Two coupled potential curves

(a) A particle on the line with two internal states has H = −d²/dx² + [[V₁, C], [C, V₂]] (ħ²/2m = 1), with V₁ = 4x² + 4x, V₂ = 4x² − 6x + 1 and C = 2. Enclose its lowest energy E₀.
(b) As in (a), with C = 5.

Bounds are rounded outwards (lower ones down, upper ones up). Gaps and percentages come from the rounded numbers as printed.

(a) Each channel obeys −d²/dx² ≥ W′ − W² with a W of its own. So with Uᵢ = Vᵢ + Wᵢ′ − Wᵢ², H ≥ E if U₁ > E and (U₁ − E)(U₂ − E) ≥ C² everywhere.

The uncoupled oscillators' W₁ = 2x + 1 and W₂ = 2x − 3/2 give the constants 1 and 3/4, so E₀ ≥ 7/8 − √((1/8)² + 4) = 7/8 − √257/8 > −1.129.

Take W₁ = 5x/3 + 1/2 and W₂ = 5x/3 − 1, and E = −7/12. Then
  U₁ − E = 11x²/9 + 7x/3 + 2 = (11/9)(x + 21/22)² + 39/44
  U₂ − E = 11x²/9 − 8x/3 + 9/4
  (U₁ − E)(U₂ − E) − C² = 121x⁴/81 − 11x³/27 − 37x²/36 − x/12 + 1/2 = (x − 3/4)²[(121/81)(x + 27/44)² + 743/2952] + (25/369)(x + 63/80)²
so E₀ ≥ −7/12 > −0.584.

Upper bound. Put exp(−a(x − bᵢ)²/2) in channel i, with overlap exp(−a(b₁ − b₂)²/4). For a = 7/4, b₁ = −1/4 and b₂ = 1/2, the channels' energies are 7/8 + 8/7 − 3/4 = 71/56 and 7/8 + 8/7 − 1 = 57/56, and their coupling is 2e^(−63/256). So E₀ ≤ 8/7 − √((1/8)² + 4e^(−63/128)) < −0.425.

So −0.584 ≤ E₀ ≤ −0.425, a gap of 11% of the height above the lower adiabatic curve's minimum (1.43). Numerically (uncertified) E₀ ≈ −0.4347. On the same scale the lower bounds −1.129 and −0.584 miss it by 49% and 10%, and the upper by 0.68%.

(b) The uncoupled oscillators' W₁ = 2x + 1 and W₂ = 2x − 3/2 give the constants 1 and 3/4, so E₀ ≥ 7/8 − √((1/8)² + 25) = 7/8 − √1601/8 > −4.127.

Take W₁ = W₂ = 4x/3 − 1/4, and E = −17/5. Then
  U₁ − E = 20x²/9 + 14x/3 + 1121/240 = (20/9)(x + 21/20)² + 533/240
  U₂ − E = 20x²/9 − 16x/3 + 1361/240
  (U₁ − E)(U₂ − E) − C² = 400x⁴/81 − 40x³/27 − 103x²/54 + 559x/360 + 85681/57600 = (400/81)(x² − 3x/20 − 3/10)² + (17/18)(x + 399/680)² + 9373/13056
so E₀ ≥ −17/5 = −3.4.

Take W₁ = 13x/8 + 1/8 and W₂ = 13x/8 − 5/8, and E = −25/8. Then
  U₁ − E = 87x²/64 + 115x/32 + 303/64 = (87/64)(x + 115/87)² + 821/348
  U₂ − E = 87x²/64 − 127x/32 + 343/64
  (U₁ − E)(U₂ − E) − C² = 7569x⁴/4096 − 261x³/512 − 1109x²/2048 + 241x/512 + 1529/4096 = (7569/4096)(x² − 4x/29 − 1/3)² + (671/1024)(x + 14/61)² + 521/3904
so E₀ ≥ −25/8 = −3.125.

For a = 5/3, b₁ = −1/10 and b₂ = 1/3, the channels' energies are 5/6 + 6/5 − 9/25 = 251/150 and 5/6 + 6/5 − 5/9 = 133/90, and their coupling is 5e^(−169/2160). So E₀ ≤ 709/450 − √((22/225)² + 25e^(−169/1080)) < −3.049.

So −3.125 ≤ E₀ ≤ −3.049, a gap of 5.0% of the height above the lower adiabatic curve's minimum (1.51). Numerically (uncertified) E₀ ≈ −3.0517. On the same scale the lower bounds −4.127, −3.400 and −3.125 miss it by 71%, 23% and 4.9%, and the upper by 0.18%.